Boundary terms in a cluster bound for the spinless t–V model on a chain with triangles, four-rings and four sites per cell at n = 5/8

Spinless fermions move on an infinite one-dimensional lattice with sites A, B, C and D in each cell. Each cell's bonds, with the far end's cell offset in brackets, are of four types:
  α: A–B
  β: A–C, B–C
  γ: A–D, B–D
  δ: A–D(1), D–B(1)
Coordination numbers are 4 for A, B and D, and 2 for C.

  H = Σ_bonds [−t T_ij + V n_i n_j],

with T_ij = c†_i c_j + h.c. and n_i = c†_i c_i. Here t = 1 and V = 1. There are n = 5/8 fermions per site, or 5/2 per cell, and e is the ground-state energy per site.

Take the cluster A0 B0 C0 D0 B1 D1, with sites numbered 1 to 6 in that order. Sites are named by position, so B1 is site B of cell 1. Which equalities between the means of equivalent operators raise its lower bound on e most, starting from equal weights?

Bounds are rounded outwards (lower ones down, upper ones up). Gaps and percentages come from the printed numbers.

Averaging a ground state over the lattice's symmetries keeps its energy and gives equivalent terms equal means. The equivalent sites are A ~ B. So if a cluster operator h has the same total coefficient, for each type of term, as one cell of H − μ Σ n_i, then 4e − 2.5μ = ⟨h⟩, which is at least the lowest level λ of h over all sectors of particle number. Each bound has its own best μ, and a cluster's means refer to a mixture of the lowest states of h with the right density. The cluster has the bonds α 12, β 13 23, γ 14 24 56, δ 16 45. Equal weights give
  h = −(T_12 + T_13 + T_16 + T_23 + T_45) − (2/3)(T_14 + T_24 + T_56) + (n_1 n_2 + n_1 n_3 + n_1 n_6 + n_2 n_3 + n_4 n_5) + (2/3)(n_1 n_4 + n_2 n_4 + n_5 n_6) − μ[(2/3)(n_1 + n_2 + n_5) + n_3 + 0.5(n_4 + n_6)],
and e ≥ −0.3613 at μ ≈ 2.56. The largest sector has 20 states. Some of the means that should agree are (uncertified)
  T_13 0.287, T_23 0.312;
  n_1 n_3 0.248, n_2 n_3 0.385;
  T_14 0.118, T_24 0.539, T_56 0.200;
  n_1 n_4 0.152, n_2 n_4 0.159, n_5 n_6 0.531;
  T_16 0.672, T_45 0.739;
  n_1 n_6 0.143, n_4 n_5 0.199;
  n_1 0.322, n_2 0.490, n_5 0.683;
  n_4 0.501, n_6 0.809.

Upper bounds come from trial states. Uncorrelated sites, filled at random, have energy 175/256. A Hartree–Fock state with about equal densities on equivalent sites gives e ≤ −0.1511. Matrix-product states of bond dimension 16, 40 and 100 give e ≤ −0.1559, −0.1571 and −0.1572. A gap is the distance from a lower bound to −0.1572, relative to the energy 175/256 + 0.1572 ≈ 0.8408 gained over the uncorrelated sites.

If operators F and G are equivalent in the lattice, a multiple of F − G may be added to h, and the best one forces ⟨F⟩ = ⟨G⟩. For the five types of operator whose means disagree most, among simple ones on up to three orbitals, imposing just the most violated relation gives
  T_24 − T_14, with mean 0.421: e ≥ −0.3321;
  n_5 n_6 − n_1 n_4, with mean 0.379: e ≥ −0.3241;
  n_5 − n_1, with mean 0.361: e ≥ −0.3145;
  n_3 T_24 − n_3 T_14, with mean 0.352: e ≥ −0.3330;
  n_6 − n_4, with mean 0.308: e ≥ −0.3342.
Each step below makes such trials and keeps the best, reoptimizing all coefficients. An arrow is a translation, and ~ another symmetry.
step | F | G | their sites | ⟨F⟩, ⟨G⟩ before | both after | lower bound | its rise as a share of the starting gap
1 | n_5 | n_1 | B1 ~ A0 | 0.683, 0.322 | 0.491 | −0.3145 | 23%
2 | T_24 | T_14 | B0 D0 ~ A0 D0 | 0.453, 0.075 | 0.250 | −0.2968 | 8.7%
3 | n_6 T_45 | n_4 T_16 | D1 D0 B1 ~ D0 A0 D1 | 0.686, 0.414 | 0.543 | −0.2850 | 5.8%
4 | T_23 | T_13 | B0 C0 ~ A0 C0 | 0.379, 0.118 | 0.238 | −0.2791 | 2.9%
5 | T_24 | T_56 | B0 D0 → B1 D1 | 0.285, 0.214 | 0.269 | −0.2785 | 0.3%
6 | n_1 n_3 | n_2 n_3 | A0 C0 ~ B0 C0 | 0.377, 0.340 | 0.363 | −0.2782 | 0.1%
7 | n_5 T_16 | n_1 T_45 | B1 A0 D1 ~ A0 D0 B1 | 0.295, 0.285 | 0.292 | −0.2781 | 0.05%
8 | n_6 | n_4 | D1 → D0 | 0.756, 0.751 | 0.750 | −0.2780 | 0.05%
9 | n_1 n_4 n_5 | n_1 n_5 n_6 | A0 D0 B1 ~ A0 B1 D1 | 0.085, 0.080 | 0.083 | −0.2778 | 0.1%
10 | n_2 n_4 | n_5 n_6 | B0 D0 → B1 D1 | 0.299, 0.292 | 0.294 | −0.2777 | 0.05%

Steps 3, 7 and 9 bring in operators that h did not contain. Rounded to three decimals, the final certificate, at μ = 2.857, adds to h
  0.805(n_5 − n_1) + 0.424(T_24 − T_14) + 0.269(n_6 T_45 − n_4 T_16) + 0.143(T_23 − T_13) + 0.027(T_24 − T_56) + 0.163(n_1 n_3 − n_2 n_3) − 0.129(n_5 T_16 − n_1 T_45) + 0.428(n_6 − n_4) + 0.367(n_1 n_4 n_5 − n_1 n_5 n_6) + 0.118(n_2 n_4 − n_5 n_6).
With 0, 1, 2, … fermions the lowest levels are about 0.00, −4.95, −7.39, −8.253, −8.253, −7.49, −4.43. The proved minimum gives e ≥ [−8.2533 + 2.857 × 2.5]/4 = −0.2777.

Optimizing the weights of H's terms imposes 11 relations and gives −0.2776. Whole families add to that:
family | more relations | lower bound | share of that gap closed
+ n_k T_ij | 11 | −0.2773 | 0.2%
+ the families on up to three orbitals together | 14 | −0.2772 | 0.3%
The single family's largest mismatch at the optimized weights is n_1 T_24 0.044 against n_2 T_14 0.041.
The family n_k n_i n_j, with three relations, gains next to nothing alone and has no row. The last row took 0.2 s from a warm start, and the ten chosen relations reach 99.4% of its gain over their starting point.

The gap 0.1200 of the best bound splits among the terms of H by the difference of their uncertified means:
term | coefficient per site | mean in the bound | in the best trial state | part of the gap
T_ij on α bonds | −0.25 | 0.5590 | 0.6119 | −0.013
n_i n_j on α bonds | 0.25 | 0.0905 | 0.0735 | −0.004
T_ij on β bonds | −0.5 | 0.2336 | 0.1750 | 0.029
n_i n_j on β bonds | 0.5 | 0.3654 | 0.3871 | 0.011
T_ij on γ bonds | −0.5 | 0.2538 | 0.3244 | −0.035
n_i n_j on γ bonds | 0.5 | 0.2942 | 0.2704 | −0.012
T_ij on δ bonds | −0.5 | 0.6881 | 0.4434 | 0.122
n_i n_j on δ bonds | 0.5 | 0.1957 | 0.2399 | 0.022

Result: −0.2772 ≤ e ≤ −0.1572, a gap of 14%. The lower bound comes from adding the families on up to three orbitals together, by a separate certificate that is not shown.